Hydrogen in a spherical cavity with a harmonic potential: Temple and Lehmann bounds

In atomic units, H = −½∇² − 1/r + 0.00125r² acts in the 3D continuum region r < 8, with ψ = 0 at r = 8. Enclose E, the second level with ℓ = 1. Levels are counted within that sector.

Bounds, including intermediate ones, are rounded outwards (lower ones down, upper ones up). Gaps and percentages come from the printed numbers.

If E < ρ ≤ E₃, the third level, then (H − E)(H − ρ) ≥ 0. That gives Temple's E ≥ ⟨H⟩ − variance/(ρ − ⟨H⟩) whenever ⟨H⟩ < ρ. The term 0.00125r² is at least 0. Removing the wall at r = 8 lowers every level, to the Coulomb level n = 1 + 3 = 4, so E₃ ≥ −1²/(2·4²) = −0.03125. A share 0.37 of the kinetic energy holds −1/r above its level n = 2, −0.125/0.37. The other 0.63 sees the empty cavity, whose third level exceeds 0.9289, so E₃ ≥ 0.63·0.9289 − 0.125/0.37 ≥ 0.2473. The tangent 1/r ≤ (27/32)/r² + 8/27 turns the empty cavity's Bessel order 3/2 into 3/4. That function's third positive zero exceeds 9.801, so E₃ ≥ 9.801²/128 − 8/27 ≥ 0.4541. Rounding down, take ρ = 0.45.

Put r = 8x and write the radial function as r f(x). On 0 < x < 1,
  Hf = [−25x f″ − 100f′ − (400 − 256x³)f]/(3200x).
The measure is x⁴ dx, and f needs f(1) = 0. The first three basis functions are
  f₁ = 1 − x,  Hf₁ = −(3/32)/x + 1/8 + (2/25)x² − (2/25)x³
  f₂ = x − x²,  Hf₂ = −(1/32)/x − 3/64 + (1/8)x + (2/25)x³ − (2/25)x⁴
  f₃ = x² − x³,  Hf₃ = −5/64 + (1/64)x + (1/8)x² + (2/25)x⁴ − (2/25)x⁵
i, j | ⟨fᵢ, fⱼ⟩ | ⟨fᵢ, Hfⱼ⟩ | ⟨Hfᵢ, Hfⱼ⟩
1, 1 | 1/105 | −41/201600 | 65971/316800000
1, 2 | 1/168 | 37/504000 | 542951/2534400000
2, 2 | 1/252 | 2617/11088000 | 1442263/5765760000
1, 3 | 1/252 | 2/12375 | ≈2.20768359e-4
2, 3 | 1/360 | 12251/44352000 | ≈2.77863760e-4
3, 3 | 1/495 | 17531/57657600 | ≈3.22935285e-4

The 2×2 secular equation ε² − 0.239970ε − 0.0226031 ≈ 0 has roots −0.072367 and 0.31234 (rounded up), so E ≤ 0.31234. Lehmann's vector, which maximizes the Temple bound, is near
  f = 3f₁ − f₂ = 3 − 4x + x²,
  Hf = −(1/4)/x + 27/64 − (1/8)x + (6/25)x² − (8/25)x³ + (2/25)x⁴,
with ⟨H⟩ = −11281/299200 ≈ −0.0377 and variance 0.01412. Subtracting 0.01412/0.4877 ≈ 0.0290 gives E ≥ −0.0667.
The 3×3 secular equation ε³ − 1.01001ε² + 0.0810003ε + 0.0143686 ≈ 0 has roots −0.083429, 0.19081 and 0.90264 (rounded up), so E ≤ 0.19081. Lehmann's vector is near
  f = 6f₁ − 17f₂ + 10f₃ = 6 − 23x + 27x² − 10x³,
  Hf = −(1/32)/x + 49/64 − (63/32)x + (173/100)x² − (46/25)x³ + (54/25)x⁴ − (4/5)x⁵,
with ⟨H⟩ = 64729/330200 ≈ 0.1960 and variance 0.004851. Subtracting 0.004851/0.254 ≈ 0.0191 gives E ≥ 0.1769.

More polynomials close the gap, which is given relative to Δ = E₃ − E ≈ 0.425:
functions | Ritz upper | Temple with Ritz's vector | Lehmann lower | gap/Δ | seconds
2 | 0.32 | −0.89 | −0.07 | 0.92 | 0.003
3 | 0.191 | 0.136 | 0.176 | 0.035 | 0.003
4 | 0.1862 | 0.1846 | 0.1849 | 0.0031 | 0.004
5 | 0.18599 | 0.18502 | 0.18562 | 8.7e-4 | 0.006
7 | 0.1859462 | 0.1859434 | 0.1859449 | 3.1e-6 | 0.009
9 | 0.1859461433 | 0.1859461406 | 0.1859461421 | 2.8e-9 | 0.01

The lower bound that each floor gives, with three functions (the last is min Hψ/ψ for a polynomial with two nodes):
floor | ρ | Lehmann
free atom | −0.03125 | no bound
shared kinetic energy | 0.2473 | 0.1039
inverse-square tangent | 0.4541 | 0.1772
local energy | 0.611 | 0.1847
At ρ = 0.45, raising the lower bound from 0.176 to 0.1859461421 closes 66% of the 3-function gap.

Local-energy bounds on the same level with ∂ψ/∂r = −σψ at r = 8:
σ | lower | upper
0 | 0.02669 | 0.02670
0.1 | 0.04527 | 0.04528
1 | 0.12806 | 0.12807
∞ (ψ = 0) | 0.18594 | 0.18595